Bottom of the lowest band, from local energies, in a tetragonal lattice with space group P4₂2₁2

A particle in the infinite continuum has H = −∇² + V, where

V = −0.3 C₁ − 0.2 C₂ + 0.5 C₃
C₁ = cos x cos z + cos y cos z
C₂ = cos x sin 2z − cos y sin 2z
C₃ = sin x sin y cos z

The coordinates are the phases bᵢ·r of the cell's reciprocal basis, so ∇² = ∂x² + ∂y² + 0.25∂z², with energies in units of ħ²b₁²/2m. Reciprocal vectors G = (h, j, l) have integer entries, and |G|² = h² + j² + 0.25l². Bound the least energy E₀, which is measured from V's mean.

Bounds and percentage ranges are rounded outwards (lower limits down, upper ones up). Percentages come from the printed numbers.

Term by term V ≥ −(0.3×2 + 0.2×2 + 0.5×1) = −1.5, and subdividing the cell proves V ≥ v = −0.681. To improve on E₀ ≥ −0.681, write H = (∇ + ∇S)†·(∇ + ∇S) + ε, with S real and periodic. Here ε = V + ∇²S − |∇S|² is the local energy of exp(−S). The first term is nonnegative and annihilates exp(−S), so min ε ≤ E₀ ≤ max ε (Barta).

Build S from C₁, C₂ and C₃. Each symmetrized wave C below has −∇²C = tC, so its coefficient in ∇Cᵢ·∇Cⱼ is that in CᵢCⱼ times (tᵢ + tⱼ − t)/2.

wave | t | size at most
C₁ | 1.25 | 2
C₂ | 2 | 2
C₃ | 2.25 | 1
C₄ = cos 2z | 1 | 1
C₅ = cos x cos y | 2 | 1
C₆ = cos x cos y cos 2z | 3 | 1
C₇ = cos 2x + cos 2y | 4 | 2
C₈ = cos 4z | 4 | 1
C₉ = cos 2x sin z − cos 2y sin z | 4.25 | 2
C₁₀ = sin 2x sin y + sin x sin 2y | 5 | 2
C₁₁ = cos 2x cos 2z + cos 2y cos 2z | 5 | 2
C₁₂ = sin 2x sin y sin z − sin x sin 2y sin z | 5.25 | 2
C₁₃ = sin 2x sin y cos 2z + sin x sin 2y cos 2z | 6 | 2
C₁₄ = cos x cos y cos 4z | 6 | 1
C₁₅ = cos 2x sin 3z − cos 2y sin 3z | 6.25 | 2
C₁₆ = sin 2x sin y sin 3z − sin x sin 2y sin 3z | 7.25 | 2
C₁₇ = cos 2x cos 2y | 8 | 1
C₁₈ = cos 2x cos 4z + cos 2y cos 4z | 8 | 2
C₁₉ = cos 2x cos 2y cos 2z | 9 | 1

C₁² = 1/2 + (1/2) C₄ + C₅ + C₆ + (1/4) C₇ + (1/4) C₁₁, so |∇C₁|² = 5/8 + (3/8) C₄ + (1/4) C₅ − (1/4) C₆ − (3/16) C₇ − (5/16) C₁₁
C₁C₂ = (1/4) C₉ + (1/4) C₁₅, so ∇C₁·∇C₂ = −(1/8) C₉ − (3/8) C₁₅
C₁C₃ = (1/4) C₁₀ + (1/4) C₁₃, so ∇C₁·∇C₃ = −(3/16) C₁₀ − (5/16) C₁₃
C₂² = 1/2 − C₅ + (1/4) C₇ − (1/2) C₈ + C₁₄ − (1/4) C₁₈, so |∇C₂|² = 1 − C₅ − C₁₄ + (1/2) C₁₈
C₂C₃ = (1/4) C₁₂ + (1/4) C₁₆, so ∇C₂·∇C₃ = −(1/8) C₁₂ − (3/8) C₁₆
C₃² = 1/8 + (1/8) C₄ − (1/8) C₇ − (1/8) C₁₁ + (1/8) C₁₇ + (1/8) C₁₉, so |∇C₃|² = 9/32 + (7/32) C₄ − (1/32) C₇ + (1/32) C₁₁ − (7/32) C₁₇ − (9/32) C₁₉

For S = s₁C₁ + s₂C₂ + s₃C₃, ε has mean −0.625 s₁² − s₂² − 0.28125 s₃², and its terms include C₁ times −0.3 − 1.25 s₁, C₂ times −0.2 − 2 s₂ and C₃ times 0.5 − 2.25 s₃.

The coefficients −0.24, −0.1 and 2/9 would make ∇²S cancel V. Tuned for a term-by-term estimate, S = −0.24 C₁ − 0.1 C₂ + 0.22 C₃ gives
ε = −0.0596125 + 0.005 C₃ − 0.0321875 C₄ − 0.0044 C₅ + 0.0144 C₆ + 0.0123125 C₇ + 0.006 C₉ − 0.0198 C₁₀ + 0.0164875 C₁₁ − 0.0055 C₁₂ − 0.033 C₁₃ + 0.01 C₁₄ + 0.018 C₁₅ − 0.0165 C₁₆ + 0.0105875 C₁₇ − 0.005 C₁₈ + 0.0136125 C₁₉.
The waves add up to at most 0.35539 in size, so E₀ ≥ −0.4151.

Tuned for the true minimum, S = −0.2 C₁ − 0.082 C₂ + 0.19 C₃ gives
ε = −0.041877125 − 0.05 C₁ − 0.036 C₂ + 0.0725 C₃ − 0.022896875 C₄ − 0.003276 C₅ + 0.01 C₆ + 0.008628125 C₇ + 0.0041 C₉ − 0.01425 C₁₀ + 0.011371875 C₁₁ − 0.003895 C₁₂ − 0.02375 C₁₃ + 0.006724 C₁₄ + 0.0123 C₁₅ − 0.011685 C₁₆ + 0.007896875 C₁₇ − 0.003362 C₁₈ + 0.010153125 C₁₉.
At (π/2, π/2, π), ε ≈ −0.1525, and subdivision proves −0.1584 ≤ ε ≤ 0.105 everywhere.

Since min ε is concave in S, it can be maximized numerically, and then proved by subdivision. The listed waves join S in order of their terms' sizes in the last ε above. The shortfall is measured from the upper end of −0.05973 ≤ E₀ ≤ −0.05972, which Ritz's method and a Schur complement give in 542 fully symmetric functions (the ground state is positive, so it has that symmetry).

waves in S | rounded coefficients of C₁, C₂, C₃ | E₀ ≥ | relative shortfall | time
C₁, C₂ and C₃ | −0.20, −0.082, 0.19 | −0.1519 | 154% | 0.1 s
+ C₁₀, C₁₃ | −0.22, −0.082, 0.21 | −0.1245 | 108% | 0.4 s
+ C₄, C₁₅, C₁₆ | −0.23, −0.093, 0.22 | −0.0884 | 48% | 0.5 s
+ C₆, C₇, C₉, C₁₁, C₁₉ | −0.23, −0.096, 0.22 | −0.0777 | 30% | 4.7 s
+ C₅, C₈, C₁₂, C₁₄, C₁₇, C₁₈ | −0.23, −0.095, 0.22 | −0.0703 | 18% | 0.8 s
+ 19 more from the previous row's ε | −0.24, −0.098, 0.22 | −0.0627 | 5.0% | 1.3 s

The dual of the first row minimizes the energy over densities subject only to the uncertainty relation ⟨−∇²⟩ ≥ (25/64) ⟨C₁⟩²/⟨5/8 + (3/8) C₄ + (1/4) C₅ − (1/4) C₆ − (3/16) C₇ − (5/16) C₁₁⟩ and those for other mixtures of C₁, C₂ and C₃. These means are uncertified:

mean of | relaxed density | ground state
C₁ | 0.62 | 0.24
C₂ | 0 | 0.093
C₃ | −0.15 | −0.06
−∇² | 0.11 | 0.059

Second-order perturbation theory gives −0.3²×(1/2)/1.25 − 0.2²×(1/2)/2 − 0.5²×(1/8)/2.25 ≈ −0.05989, which is provably too low, by 0.26% to 0.29% of |E₀|.